Valence bonds for a Heisenberg magnet on a graph of six sites and nine bonds

Site i has spin sᵢ and spin vector Sᵢ (ħ = 1). Enclose the lowest level E₀ of total spin 0, for
  (a) H = 2S₁·S₂ + S₁·S₃ + 3S₂·S₃ + 2S₂·S₄ + 2S₂·S₅ + 2S₂·S₆ + S₃·S₄ + S₃·S₅ + S₃·S₆, with all spins 1/2
  (b) H = 3S₁·S₂ + 3S₁·S₃ + S₂·S₃ + 3S₂·S₄ + 3S₂·S₅ + S₂·S₆ + 3S₃·S₄ + 3S₃·S₅ + S₃·S₆, with all spins 1/2
  (c) H = 3S₁·S₂ + 3S₁·S₃ + 2S₂·S₃ + 3S₂·S₄ + 3S₂·S₅ + 3S₂·S₆ + 3S₃·S₄ + 3S₃·S₅ + 3S₃·S₆, with all spins 1/2
  (d) H = S₁·S₂ + 2S₁·S₃ + 2S₂·S₃ + S₂·S₄ + S₂·S₅ + S₂·S₆ + 2S₃·S₄ + 2S₃·S₅ + 2S₃·S₆, with all spins 1/2

(a) Let (i j) be the singlet ↑ᵢ↓ⱼ − ↓ᵢ↑ⱼ. A basis is a = (1 2)(3 4)(5 6), b = (1 6)(2 3)(4 5), c = (1 2)(3 6)(4 5), d = (1 4)(2 3)(5 6), e = (1 6)(2 5)(3 4). The operator Tᵢⱼ = ½ − 2Sᵢ·Sⱼ is 1 minus the swap, and crossed bonds reduce by (1 3)(2 4) = (1 2)(3 4) + (1 4)(2 3). It turns a, b, c, d, e into
  T₁₂: 2a, −c, 2c, −a, −a
  T₁₃: a + d, b + c, b + c, a + d, −a − b − c − d
  T₂₃: −d, 2b, −b, 2d, −b
  T₂₄: a + d, b + e, −a − b − d − e, a + d, b + e
  T₂₅: −e, −e, a + b + c + d + e, a + b + c + d + e, 2e
  T₂₆: a + e, b + c, b + c, −a − b − c − e, a + e
  T₃₄: 2a, −e, −a, −a, 2e
  T₃₅: a + c, b + e, a + c, −a − b − c − e, b + e
  T₃₆: −c, −c, 2c, a + b + c + d + e, a + b + c + d + e
Here H = 15/4 + K/2 with K = −2T₁₂ − T₁₃ − 3T₂₃ − 2T₂₄ − 2T₂₅ − 2T₂₆ − T₃₄ − T₃₅ − T₃₆, and
  Ka = −12a
  Kb = −12b
  Kc = −12c
  Kd = −12d
  Ke = −12e

The characteristic polynomial is x⁵ + 60x⁴ + 1440x³ + 17280x² + 103680x + 248832 = (x + 12)⁵. The lowest root is −12. Hence E₀ = −9/4 = −2.25. The best single pairing, (1 3)(2 6)(4 5), has −9/4, and is exact.

(b) Here H = 21/4 + K/2 with K = −3T₁₂ − 3T₁₃ − T₂₃ − 3T₂₄ − 3T₂₅ − T₂₆ − 3T₃₄ − 3T₃₅ − T₃₆, and
  Ka = −22a − 2c − 5d + 2e
  Kb = −12b
  Kc = −3b − 18c
  Kd = −12d
  Ke = 4a − 3b + 2c + 2d − 20e

The characteristic polynomial is x⁵ + 84x⁴ + 2772x³ + 44928x² + 357696x + 1119744 = (x + 12)²(x + 18)²(x + 24). The lowest root is −24. Hence E₀ = −27/4 = −6.75. The best single pairing, (1 6)(2 5)(3 4), has −9/2, so resonance supplies about 33% of E₀. An eigenvector is −2a − c − d + e.

(c) Here H = 13/2 + K/2 with K = −3T₁₂ − 3T₁₃ − 2T₂₃ − 3T₂₄ − 3T₂₅ − 3T₂₆ − 3T₃₄ − 3T₃₅ − 3T₃₆, and
  Ka = −24a − 4d
  Kb = −16b
  Kc = −4b − 24c
  Kd = −16d
  Ke = −4b − 24e

The characteristic polynomial is x⁵ + 104x⁴ + 4288x³ + 87552x² + 884736x + 3538944 = (x + 16)²(x + 24)³. The lowest root is −24. Hence E₀ = −11/2 = −5.5. The best single pairing, (1 4)(2 6)(3 5), has −9/2, so resonance supplies about 18% of E₀. An eigenvector is b + 2c.

(d) Here H = 7/2 + K/2 with K = −T₁₂ − 2T₁₃ − 2T₂₃ − T₂₄ − T₂₅ − T₂₆ − 2T₃₄ − 2T₃₅ − 2T₃₆, and
  Ka = −12a − d
  Kb = −10b
  Kc = −b − 12c
  Kd = −10d
  Ke = −b − 12e

The characteristic polynomial is x⁵ + 56x⁴ + 1252x³ + 13968x² + 77760x + 172800 = (x + 10)²(x + 12)³. The lowest root is −12. Hence E₀ = −5/2 = −2.5. The best single pairing, (1 4)(2 5)(3 6), has −9/4, so resonance supplies about 10% of E₀. An eigenvector is b + 2c.